How much frustration a ferromagnet on the frustrated bilayer J₁–J₂ square lattice survives, J = (J₁, −0.25, −0.25, −1, −0.5)

Spins 1/2 sit on the infinite frustrated bilayer J₁–J₂ square lattice. Its 2D cell has two sites (A1, A2), and A1(1,0) is A1 shifted by (1,0) cells. Each cell's 17 bonds form five symmetry classes:
class 1, J₁ > 0: A1–A1(1,0), A1–A1(0,1), A2–A2(1,0), A2–A2(0,1) (in a layer, making separate nets)
class 2, J₂ = −0.25: A1–A1(1,1), A1–A1(1,−1), A2–A2(1,1), A2–A2(1,−1) (in a layer, making separate nets)
class 3, J₃ = −0.25: A1–A2 (rungs, making dimers)
class 4, J₄ = −1: A1–A2(1,0), A1–A2(−1,0), A1–A2(0,1), A1–A2(0,−1) (diagonals between the layers, making separate nets)
class 5, J₅ = −0.5: A1–A2(1,1), A1–A2(1,−1), A1–A2(−1,1), A1–A2(−1,−1) (diagonals between the layers, making separate nets)
H = Σ J Sᵢ·Sⱼ counts each bond once, with ħ = 1. Bound J₁*, the largest J₁ at which the fully polarized state is a ground state.

Bounds, including the single magnon's threshold, are rounded outwards (lower ones down, upper ones up). Gaps and percentages come from the printed bounds, but the figure after “at least” is the exact difference, rounded down.

Let p₁, p₂, p₃, p₄, p₅ average the singlet projector Π = 1/4 − S·S by class. A cell's energy exceeds the polarized state's by −4J₁p₁ + p₂ + 0.25 p₃ + 4p₄ + 2p₅. Three spins obey aΠ₁₂ + bΠ₂₃ ≥ Π₁₃/(1/a + 1/b) for a, b > 0, like conductances in series. The path A1–A2(1,1)–A1(1,0) spans a class-1 bond. Sharing each ferromagnetic coupling among that path's symmetry copies gives 1 to its one class-4 bond and 1/2 to its one class-5 bond. So J₁* ≥ 1/(1 + 2) = 1/3.

To test a magnon, tilt the spins by small angles proportional to u = 1, −1 on A1, A2, changing sign with each step along the first or second axis. A bond's Π is then proportional to (Δu)², and by class Σ(Δu)² is 4 × 2² = 16, 0, 4, 0 and 4 × 2² = 16. So J₁* ≤ (0.25 × 4 + 0.5 × 16)/16 = 9/16 = 0.5625.

Each of these optimized states lies below the polarized one for J₁ over its entry, by interval arithmetic.
state | J₁* ≤
four unentangled spins, repeated by (1,1) (1,−1), with p₁ = 0.50 | 0.563
one 16-site cluster, repeated by (2,−2) (1,3), with p₁ = 0.53 | 0.538
one 16-site cluster joined by four 4-site gates, repeated by (2,2) (2,−2), with p₁ = 0.56 | 0.525
A search for compact bound states of two, three or four magnons found none that beats one magnon.

Spread the coefficients of −4J₁p₁ + p₂ + 0.25 p₃ + 4p₄ + 2p₅ over a cluster to make an operator W, perhaps with added terms whose weights cancel over equivalent places. If W ≥ 0, then summing its symmetry copies shows that no state lies below the polarized one, so J₁* ≥ J₁. Here are six of 50 clusters tried with tuned weights, each the best trade-off of bound and simplicity in its size range, except III, picked as a weaker contrast:
I, a 6-site simplex: A1, A2, A1(0,−1), A2(1,0), A1(1,−1), A2(1,−1)
II, a class-4 bond with six of its 22 neighbours: A1, A2(1,0), A2, A1(1,0), A1(0,1), A1(0,−1), A2(1,1), A2(1,−1)
III, a class-3 bond with eight of its 16 neighbours: A1, A2, A1(1,0), A1(−1,0), A1(0,1), A1(0,−1), A2(1,0), A2(−1,0), A2(0,1), A2(0,−1)
IV, a tetrahedron with seven of its 20 neighbours: A1, A2, A1(1,0), A2(1,0), A1(−1,0), A1(0,1), A1(0,−1), A2(0,1), A2(0,−1), A2(1,1), A2(1,−1)
V, a 7-site simplex with six of its 25 neighbours: A1, A2, A1(1,0), A1(0,−1), A2(1,0), A2(0,−1), A1(1,−1), A1(−1,0), A1(0,1), A2(−1,0), A2(0,1), A1(1,1), A1(−1,−1)
VI, A1 with 13 of its 17 neighbours: A1, A2, A1(1,0), A1(−1,0), A1(0,1), A1(0,−1), A2(1,0), A2(−1,0), A2(0,1), A2(0,−1), A1(1,1), A1(1,−1), A1(−1,1), A1(−1,−1)
The table has the best J₁ at which a search by Newton's method certified each, to 0.001, with the number of free weights in brackets.
cluster | sites | equal weights | tuned weights | added pair terms | added four-site terms | gap relative to 0.525 | seconds
I | 6 | 0.430 | 0.440 (1) | none free | none free | 16% | 0.3
II | 8 | 0.412 | 0.470 (4) | none free | 0.472 (10) | 10% | 1
III | 10 | 0.377 | 0.461 (1) | none free | none free | 12% | 2
IV | 11 | 0.458 | 0.496 (20) | 0.497 (25) | not run | 5.3% | 6
V | 13 | 0.455 | 0.502 (26) | 0.502 (33) | not run | 4.4% | 37
VI | 14 | 0.455 | 0.504 (8) | 0.505 (10) | not run | 3.8% | 16

At J₁ = 0.5, number the sites of VI from 1 to 14 and share out these weights evenly:
Π, class 1, total −2: −0.3 over 1–3, 1–4, 1–5, 1–6; −1 over 2–7, 2–8, 2–9, 2–10; −0.7 over 3–11, 3–12, 4–13, 4–14, 5–11, 5–13, 6–12, 6–14
Π, class 2, total 1: 0.2 over 1–11, 1–12, 1–13, 1–14; 0.9 over 3–5, 3–6, 4–5, 4–6; −0.1 over 7–9, 7–10, 8–9, 8–10
Π, class 3, total 0.25: 0.15 over 1–2; 0.1 over 3–7, 4–8, 5–9, 6–10
Π, class 4, total 4: 0.3 over 1–7, 1–8, 1–9, 1–10; 3.3 over 2–3, 2–4, 2–5, 2–6; 0.4 over 7–11, 7–12, 8–13, 8–14, 9–11, 9–13, 10–12, 10–14
Π, class 5, total 2: 0.9 over 2–11, 2–12, 2–13, 2–14; 1.1 over 3–9, 3–10, 4–9, 4–10, 5–7, 5–8, 6–7, 6–8
Interval Cholesky factorization proves W ≥ 0.0097 outside the polarized multiplet, where it vanishes, so J₁* ≥ 0.5. The table's 0.504 comes from a separate certificate at that J₁, with the weights tuned to seven decimals.

The best lower bound is the table's entry for VI with added pair terms, whose certificate isn't printed. So 0.505 ≤ J₁* ≤ 0.525. Cluster VI closes 90% of the distance from 1/3 to 0.525. The softest single magnon found would put the threshold at 0.563, which the state of one 16-site cluster joined by four 4-site gates proves too high by at least 0.037.